A wire network of five cells at flux 1/8 per square

· · · 1 ·
2 3 3 3 ·
4 4 3 3 5
· · 3 · ·

Equal digits mark the unit squares of one cell, and thin wires follow the cells' outlines. With f = 1/8 flux quanta per square, bound the lowest eigenvalue λ of (−i d/ds − a)², where a is the vector potential along a wire and junctions are Kirchhoff. In a superconductor, λ sets the Little–Parks shift of Tc.

Bounds are rounded outwards (lower ones down, upper ones up). Percentages come from the printed bounds.

From the picture's lower left corner, the junctions are at A(1, 3), B(3, 3), C(4, 3), D(0, 2), E(1, 2), F(4, 2), G(2, 1), H(4, 1). A ring of length P whose flux is δ from an integer costs at least (2πδ/P)². Share out each wire's kinetic energy among rings:

cells enclosed | wires | P | flux | level | share | share×level ≥
1 | BC BC′ | 4 | 1/8 | π²/256 | 1/2 | 0.0192
2 | AD AE DE | 4 | 1/8 | π²/256 | 1/2 | 0.0192
3 | AB AE BC CF EG FH GH | 12 | 3/4 | π²/576 | 1/2 | 0.0085
4 | DE DG EG | 6 | 1/4 | π²/144 | 1/2 | 0.0342
5 | FH FH′ | 4 | 1/8 | π²/256 | 1/2 | 0.0192
1, 2, 3, 4, 5 | AB AD BC′ CF DG FH′ GH | 18 | 11/8 | π²/576 | 1/2 | 0.0085

No wire's shares may exceed 1 in all, and each wire collects share×level from every ring through it. The phase θ is for later.

wire | cells beside it | ℓ | θ = 2πf∫x dy | share used | cost per probability
AB | 3 | 2 | 0 | 1 | 0.0085 + 0.0085 = 0.0170
AD | 2 | 2 | 0 | 1 | 0.0192 + 0.0085 = 0.0277
AE | 2, 3 | 1 | −π/4 | 1 | 0.0192 + 0.0085 = 0.0277
BC | 1, 3 | 1 | 0 | 1 | 0.0192 + 0.0085 = 0.0277
BC′ | 1 | 3 | −π/4 | 1 | 0.0192 + 0.0085 = 0.0277
CF | 3 | 1 | −π | 1 | 0.0085 + 0.0085 = 0.0170
DE | 2, 4 | 1 | 0 | 1 | 0.0192 + 0.0342 = 0.0534
DG | 4 | 3 | 0 | 1 | 0.0342 + 0.0085 = 0.0427
EG | 3, 4 | 2 | −π/2 | 1 | 0.0085 + 0.0342 = 0.0427
FH | 3, 5 | 1 | −π | 1 | 0.0085 + 0.0192 = 0.0277
FH′ | 5 | 3 | −5π/4 | 1 | 0.0192 + 0.0085 = 0.0277
GH | 3 | 4 | π/4 | 1 | 0.0085 + 0.0085 = 0.0170

The cheapest wire bounds the whole, so λ ≥ 0.0170, set by AB, CF and GH. From above, London's trial state has constant modulus. If its phase winds (0, 0, 1, 0, 0) times around the cells, its loop currents 2πj obey Kirchhoff's equations, with lengths as resistances and winding − flux as the source:

4j₁ − j₃ = −1/8
4j₂ − j₃ − j₄ = −1/8
−j₁ − j₂ + 12j₃ − 2j₄ − j₅ = 1 − 3/4
−j₂ − 2j₃ + 6j₄ = −1/4
−j₃ + 4j₅ = −1/8

Thus j ≈ (−0.03014, −0.04193, 0.00445, −0.04717, −0.03014), and Σj×(right side) ≈ 0.02568. Times 4π², over the total length 24, this gives λ ≤ 0.04225. The windings (0, 0, 0, 0, 0) give the next-lowest value, 0.1863.

Solving on each wire gives an exact count. The levels below k² number Σ⌊kℓ/π⌋ plus the negative pivots of the Hermitian matrix with diagonal Σ cot kℓ and off-diagonals −Σexp(iθ)/sin kℓ.

Here every kℓ is below π, so only the pivots count.

k | pivots, A to H | count
0.1974 | 9.80, 8.20, 6.35, 8.09, 4.44, 7.06, 2.74, 0.0031 | 0
0.1975 | 9.79, 8.19, 6.34, 8.09, 4.44, 7.06, 2.73, −0.00050 | 1

The count gives 0.038966 ≤ λ ≤ 0.039007. The rings reach 44% of that upper bound, and London's exceeds it by 8.3%.

The three methods at this and other fields:

flux f | rings' bound, best shares | λ | London's bound | windings
1/20 | 0.0180 | 0.0292 to 0.0293 | 0.0298 | (0, 0, 0, 0, 0)
1/10 | 0.0173 | 0.0340 to 0.0341 | 0.0358 | (0, 0, 1, 0, 0)
1/8 | 0.0171 | 0.038966 to 0.039007 | 0.0423 | (0, 0, 1, 0, 0)
1/5 | 0.0322 | 0.0956 to 0.0957 | 0.139 | (0, 0, 1, 1, 0)
3/10 | 0.0295 | 0.123 to 0.124 | 0.143 | (0, 0, 2, 1, 0)
2/5 | 0.0369 | 0.128 to 0.129 | 0.219 | (0, 0, 3, 1, 0)
1/2 | 0.0503 | 0.125 to 0.126 | 0.314 | (0, 1, 3, 1, 0)